Proving the ground-state spin of triafulvalene as a hopping varies

The molecule is C₆H₄, with the SMILES C1=CC1=C1C=C1. Its six carbons, numbered in that order, have one π orbital each, and the seven bonds are 1–2–3–4–5–6, 1–3 and 4–6. The Hamiltonian is H = −Σ tᵢⱼhᵢⱼ + U Σ nᵢ↑nᵢ↓, where hᵢⱼ = Σσ (c†ᵢσ cⱼσ + h.c.) hops along a bond. The hopping tᵢⱼ is 1.1 on 1–2, 3–4 and 5–6, and 0.9 on the other bonds, with U = 2.

Let H(λ) be this Hamiltonian with the hopping on 1–2 multiplied by λ. E(S) is the finite model's lowest energy with six electrons and total spin S. Which spin is lowest at each point of 0.2 ≤ λ ≤ 0.8?

Lower bounds are rounded down, intervals where the spin is proved are rounded inwards, and those that contain a crossing outwards. Percentages come from the printed intervals.

Values on a grid prove nothing in between, but each E is a minimum of functions linear in λ, and so is concave. It therefore lies above the chord through any two lower bounds, between their points, and below the straight line ⟨H(λ)⟩ of any one trial state, whose slope is that state's hopping energy on the scaled bonds per unit λ. The lower bounds below come from verified Cholesky factorizations (the numbers of multiplets are 175 for S = 0 and 189 for S = 1; 0.2 s in all), and the lines from the lowest state at each point, rounded upwards.

λ | E(0) ≥ | line above E(0) | E(1) ≥ | line above E(1) | other spins ≥
0.2 | −4.1203 | −4.0846 − 0.178λ | −4.2912 | −4.2611 − 0.15λ | −2.6877
0.4 | −4.2609 | −3.8047 − 1.1403λ | −4.3265 | −4.245 − 0.2033λ | −2.6866
0.46 | −4.3349 | −3.7292 − 1.3165λ | −4.3392 | −4.2379 − 0.22λ | −2.6873
0.4636 | −4.3397 | −3.725 − 1.3257λ | −4.3400 | −4.2374 − 0.221λ | −2.6873
0.8 | −4.8778 | −3.4573 − 1.7754λ | −4.4309 | −4.1739 − 0.3211λ | −2.7009

The lines above E(1) from λ = 0.2 and 0.4 meet at λ ≈ 0.3021, at a height of −4.3064. The nearest rival chord, under E(0), is at −4.1921 there and clears both ends too, so S = 1 on that whole interval. The points were chosen one at a time, each near the middle of a long stretch that was still open. Using every interval's chords and the lines from its two ends, they decide this much:

point added | proved | share of the range left open
0.2 and 0.8 | S = 1 on (0.2, 0.353); S = 0 on (0.511, 0.8) | 26%
0.4 | S = 1 on (0.2, 0.448); S = 0 on (0.475, 0.8) | 4.5%
0.46 | S = 1 on (0.2, 0.463); S = 0 on (0.4643, 0.8) | 0.22%
0.4636 | S = 1 on (0.2, 0.4637); S = 0 on (0.464, 0.8) | 0.050%

The triplet and the singlet cross somewhere in 0.4637 ≤ λ ≤ 0.4640. At λ = 0.4636 their lines' slopes are −0.221 and −1.3257, so raising λ favours the singlet.